Two-electron density-matrix bounds for doublet OsCH₂⁺, (9e, 7o)

The model geometry, chosen for the doublet, is planar C2v, with these bond lengths in Å: Os–C 1.81; each C–H 1.12. Angle: H1–C–H2 116°. H is the Coulomb Hamiltonian of 9 electrons in the 7 natural orbitals of a ²A₂ CASSCF/def2-SVP (core potential on Os) solution, with 7 inner orbitals (4 a₁, 1 b₁, 2 b₂) kept full. This finite model is defined by its integrals in double precision, and its lower bounds say nothing about the continuum.

Orbitals (C2v labels; main atomic weights):
1 (b₂): Os 5d
2 (a₁): σ(C–H); C 2s 43%, H 1s 36%
3 (a₁): σ(Os–C); C 2p 46%, Os 5d 36%
4 (b₁): π(Os–C); Os 5d 63%, C 2p 37%
5 (a₂): Os 5d
6 (b₁): π*(Os–C); C 2p 61%, Os 5d 37%
7 (a₁): σ*(Os–C); Os 5d 48%, C 2p 27%

The determinant Φ with occupations |2222100⟩ and unpaired spins up lies at −128.4441 hartree. E is H's lowest doublet eigenvalue, in millihartree (mEh) from there, and −E will be called the correlation energy. How closely does each positivity condition bound E, and what does it forbid?

Energy bounds are rounded outwards (lower ones down, upper ones up). The gaps and percentages that follow come from the printed numbers, and are rounded down where marked ≥.

⟨H⟩ is linear in the one- and two-electron density matrices (the moments), so its minimum under conditions that every state obeys is a lower bound, here certified in interval arithmetic. The minimizing moments are called the optimum. With annihilators a, occupations n = a†a and their total N, ⟨B†B⟩ ≥ 0 for any linear combination B of monomials aa (D), a†a† (Q) or a†a (G). For aaa (T1) or a†aa (T2), the three-electron terms cancel in ⟨B†B + BB†⟩ ≥ 0. With S_z = S = 1/2, the sum rules are ⟨X(N↑ − 5)⟩ = ⟨X(N↓ − 4)⟩ = ⟨XS₊⟩ = 0 for X = 1 or a†a. They fix 10 ↑↑, 20 ↑↓ and 6 ↓↓ electron pairs, and 1, 6 and 3 hole pairs. The 493 distinct moments fill blocks of these sizes.
operators | A₁ | A₂ | B₁ | B₂
D, Q, ΔS_z = 0 | 15 | 10 | 14 | 10
D, Q, ΔS_z = ±1 | 4 | 5 | 7 | 5
G, ΔS_z = 0 | 30 | 20 | 28 | 20
G, ΔS_z = ±1 | 15 | 10 | 14 | 10
T1, ΔS_z = ±1/2 | 36 | 36 | 39 | 36
T1, ΔS_z = ±3/2 | 6 | 10 | 9 | 10
T2, ΔS_z = ±1/2 | 129 | 115 | 131 | 115
T2, ΔS_z = ±3/2 | 36 | 36 | 39 | 36

H couples Φ by V = 145 mEh to a function with occupations |2220120⟩ that lies Δ = 513 above it, so those two alone reach about Δ/2 − √(V² + Δ²/4) = −38. Full CI (120 ²A₂ functions) gives a state Ψ with the leading weights |2222100⟩ 0.910, |2220120⟩ 0.038, |2211111⟩ 0.025, |2202102⟩ 0.0099, |2221110⟩ 0.0097, |2200122⟩ 0.0022 and occupations 1.998, 1.998, 1.947, 1.883, 1.000, 0.119, 0.054. Ψ proves E ≤ −87.420 and is numerically exact, so a lower bound's gap to that is its own slack. Among cheaper upper bounds, CISD (37 functions) gives −82.8, CISDT (85 functions) gives −83.8 and CISDTQ (116 functions) gives −87.419, with excitations counted by orbital occupations.

In the ladder, Pauli caps each spin orbital at one electron. An eigenvalue is the least value of a condition's mean square over B with coefficients of norm 1, and the last column has those below −10⁻⁵ of the next two conditions, at each optimum.
conditions | E ≥ | gap | gap over −E | seconds | eigenvalues
D | −4216 | 4128.58 | 4723% | 0.07 | Q −3.5, G −16
D+Pauli | −3144 | 3056.58 | 3496% | 0.06 | Q −1.0, G −5.2
DQ | −338 | 250.58 | 287% | 0.08 | G −0.75, T1 −0.32
DG | −101.39 | 13.97 | 16% | 0.1 | Q −0.048, T1 −0.046
DQG | −93.45 | 6.03 | 6.9% | 0.2 | T1 −0.011, T2 −0.017
DQG+T1 | −91.00 | 3.58 | 4.1% | 0.3 | T2 −0.0043
DQG+T2 | −88.007 | 0.587 | 0.67% | 2.0 | T1 −0.00002
DQG+T1+T2 | −88.006 | 0.586 | 0.67% | 2.2 | –

D alone lets orbital 2 [σ(C–H)] hold 4.38 electrons, and Pauli closes 26% of the D gap.

The D+Pauli optimum violates Q, for example on orbital 3 [σ(Os–C)]. For B = a†₃↑a†₃↓, B†B = (1−n₃↑)(1−n₃↓) = 1 − n₃↑ − n₃↓ + n₃↑n₃↓ has the mean 0.013 in Ψ, but −0.963 in that optimum. In all, Q closes 92% of the D+Pauli gap. Imposing this inequality alone gives E ≥ −3116, or 1.0% of the gain from Q.

The DQ optimum violates G, for example on orbitals 1, 5 [Os 5d], 6 [π*(Os–C)] and 7 [σ*(Os–C)]. Take B₁ = a†₇↑a₆↑ and B₂ = a†₁↓a₅↓.
rounded mean of | Ψ | DQ
B₁†B₁ = n₆↑(1−n₇↑) = n₆↑ − n₆↑n₇↑ | 0.056 | 0.046
B₂†B₂ = (1−n₁↓)n₅↓ = n₅↓ − n₁↓n₅↓ | 0.000 | −0.049
B₁†B₂ = a†₆↑a₇↑a†₁↓a₅↓ = a†₁↓a†₆↑a₇↑a₅↓ | 0.001 | 0.156
The last column's −0.049 for B₂ is already impossible, and the cross term makes it worse. For B = B₁ − B₂, ⟨B†B⟩ = 0.046 − 0.049 − 2×0.156 = −0.315, against 0.054 in Ψ. In all, G closes 98% of the DQ gap. Imposing this 2×2 block alone gives E ≥ −336, or 0.8% of the gain from G. All of G on these 4 orbitals gives E ≥ −328, or 4.1% of that gain.

The DG optimum violates Q, for example on orbitals 2 [σ(C–H)], 4 [π(Os–C)] and 6 [π*(Os–C)]. Take B₁ = a†₆↑a†₆↓, B₂ = a†₄↑a†₄↓ and B₃ = a†₂↑a†₂↓.
rounded mean of | Ψ | DG
B₁†B₁ = (1−n₆↑)(1−n₆↓) = 1 − n₆↑ − n₆↓ + n₆↑n₆↓ | 0.922 | 0.912
B₂†B₂ = (1−n₄↑)(1−n₄↓) = 1 − n₄↑ − n₄↓ + n₄↑n₄↓ | 0.041 | 0.047
B₃†B₃ = (1−n₂↑)(1−n₂↓) = 1 − n₂↑ − n₂↓ + n₂↑n₂↓ | 0.001 | 0.002
B₁†B₂ = a₆↓a₆↑a†₄↑a†₄↓ = a†₄↑a†₄↓a₆↓a₆↑ | −0.190 | −0.209
B₁†B₃ = a₆↓a₆↑a†₂↑a†₂↓ = a†₂↑a†₂↓a₆↓a₆↑ | −0.022 | −0.072
B₂†B₃ = a₄↓a₄↑a†₂↑a†₂↓ = a†₂↑a†₂↓a₄↓a₄↑ | 0.005 | −0.002
For B = B₁ + 3B₂ + 3B₃, the last column gives ⟨B†B⟩ = 0.912 + 9×0.047 + 9×0.002 − 6×0.209 − 6×0.072 − 18×0.002 = −0.369, against 0.118 in Ψ. In all, Q closes 57% of the DG gap. Imposing this 3×3 block alone gives E ≥ −99.74, or 21% of the gain from Q. All of Q on these 3 orbitals gives E ≥ −99.18, or 28% of that gain.

The DQG optimum violates T1, for example on orbitals 1 [Os 5d], 3 [σ(Os–C)] and 7 [σ*(Os–C)]. Take B₁ = a₃↓a₃↑a₁↓ and B₂ = a₇↓a₇↑a₁↓ (braces are anticommutators).
rounded mean of | Ψ | DQG
{B₁†, B₁} = n₁↓n₃↑n₃↓ + (1−n₁↓)(1−n₃↑)(1−n₃↓) = 1 − n₁↓ − n₃↑ − n₃↓ + n₁↓n₃↑ + n₁↓n₃↓ + n₃↑n₃↓ | 0.960 | 0.962
{B₂†, B₂} = n₁↓n₇↑n₇↓ + (1−n₁↓)(1−n₇↑)(1−n₇↓) | 0.013 | 0.008
{B₁†, B₂} = [n₁↓ + (1−n₁↓)]a†₃↑a†₃↓a₇↓a₇↑ = a†₃↑a†₃↓a₇↓a₇↑ | −0.105 | −0.117
In the last column the cross term's size exceeds the Cauchy–Schwarz limit √(0.962×0.008) = 0.088. For B = B₁ + 6B₂, ⟨B†B + BB†⟩ = 0.962 + 36×0.008 − 12×0.117 = −0.154, against 0.168 in Ψ. In all, T1 closes 41% of the DQG gap. Imposing this 2×2 block alone gives E ≥ −93.42, or 1.2% of the gain from T1. All of T1 on these 3 orbitals gives E ≥ −93.29, or 6.5% of that gain.

The DQG optimum violates T2, for example on orbitals 1 [Os 5d], 3 [σ(Os–C)] and 7 [σ*(Os–C)]. Take B₁ = a†₇↓a₃↑a₁↓ and B₂ = a†₃↓a₇↑a₁↓.
rounded mean of | Ψ | DQG
{B₁†, B₁} = n₁↓n₃↑(1−n₇↓) + (1−n₁↓)(1−n₃↑)n₇↓ = n₇↓ + n₁↓n₃↑ − n₁↓n₇↓ − n₃↑n₇↓ | 0.961 | 0.962
{B₂†, B₂} = n₁↓(1−n₃↓)n₇↑ + (1−n₁↓)n₃↓(1−n₇↑) | 0.015 | 0.008
{B₁†, B₂} = −[n₁↓ + (1−n₁↓)]a†₃↑a†₃↓a₇↓a₇↑ = −a†₃↑a†₃↓a₇↓a₇↑ | 0.105 | 0.117
In the last column the cross term's size exceeds the Cauchy–Schwarz limit √(0.962×0.008) = 0.088. For B = B₁ − 6B₂, ⟨B†B + BB†⟩ = 0.962 + 36×0.008 − 12×0.117 = −0.154, against 0.241 in Ψ. In all, T2 closes 90% of the DQG gap. Imposing this 2×2 block alone gives E ≥ −93.43, or 0.4% of the gain from T2. All of T2 on these 3 orbitals gives E ≥ −93.38, or 1.3% of that gain.

The DQG+T1 optimum violates T2, for example on orbitals 2 [σ(C–H)], 3 [σ(Os–C)] and 5 [Os 5d]. Take B₁ = a†₂↑a₅↓a₅↑ and B₂ = a†₃↑a₅↓a₅↑.
rounded mean of | Ψ | DQG+T1
{B₁†, B₁} = (1−n₂↑)n₅↑n₅↓ + n₂↑(1−n₅↑)(1−n₅↓) = n₂↑ − n₂↑n₅↑ − n₂↑n₅↓ + n₅↑n₅↓ | 0.00029 | 0.00054
{B₂†, B₂} = (1−n₃↑)n₅↑n₅↓ + n₃↑(1−n₅↑)(1−n₅↓) | 0.00034 | −0.00012
{B₁†, B₂} = −[n₅↑n₅↓ − (1−n₅↑)(1−n₅↓)]a†₃↑a₂↑ = (1 − n₅↑ − n₅↓)a†₃↑a₂↑ | 0.00000 | 0.00053
The last column's −0.00012 for B₂ is already impossible, and the cross term makes it worse. For B = B₁ − B₂, ⟨B†B + BB†⟩ = 0.00054 − 0.00012 − 2×0.00053 = −0.00064, against 0.00063 in Ψ. In all, T2 closes 84% of the DQG+T1 gap. Imposing this 2×2 block alone gains next to nothing. All of T2 on these 3 orbitals gains next to nothing.

The optima's moments, here and above, are uncertified. In this selection, n with no arrow counts both spins, and S is an orbital's spin.
rounded mean of | Ψ | DQG+T1+T2 | DQG+T1 | DQG | DQ
n₁ | 1.998 | 1.997 | 1.991 | 1.981 | 1.842
n₂ | 1.998 | 1.998 | 1.997 | 1.997 | 1.895
n₃ | 1.947 | 1.945 | 1.943 | 1.942 | 1.654
n₄ | 1.883 | 1.883 | 1.878 | 1.870 | 1.676
n₅ | 1.000 | 1.001 | 1.006 | 1.011 | 1.278
n₆ | 0.119 | 0.120 | 0.126 | 0.138 | 0.375
n₇ | 0.054 | 0.056 | 0.060 | 0.061 | 0.279
a†₆↑a†₆↓a₄↓a₄↑ | −0.190 | −0.189 | −0.194 | −0.201 | −0.360
a†₇↑a†₇↓a₃↓a₃↑ | −0.105 | −0.108 | −0.109 | −0.117 | −0.306
a†₆↑a†₆↓a₃↓a₃↑ | −0.022 | −0.022 | −0.019 | −0.023 | 0.012
S₃·S₇ | −0.015 | −0.015 | −0.019 | −0.017 | −0.007
S₄·S₆ | −0.013 | −0.013 | −0.014 | −0.010 | −0.005

So −88.006 ≤ E ≤ −87.420. CISD provably holds at least 82.8/93.45 ≥ 88.6% of the correlation energy by DQG, and 82.8/88.006 ≥ 94.0% by DQG+T1+T2.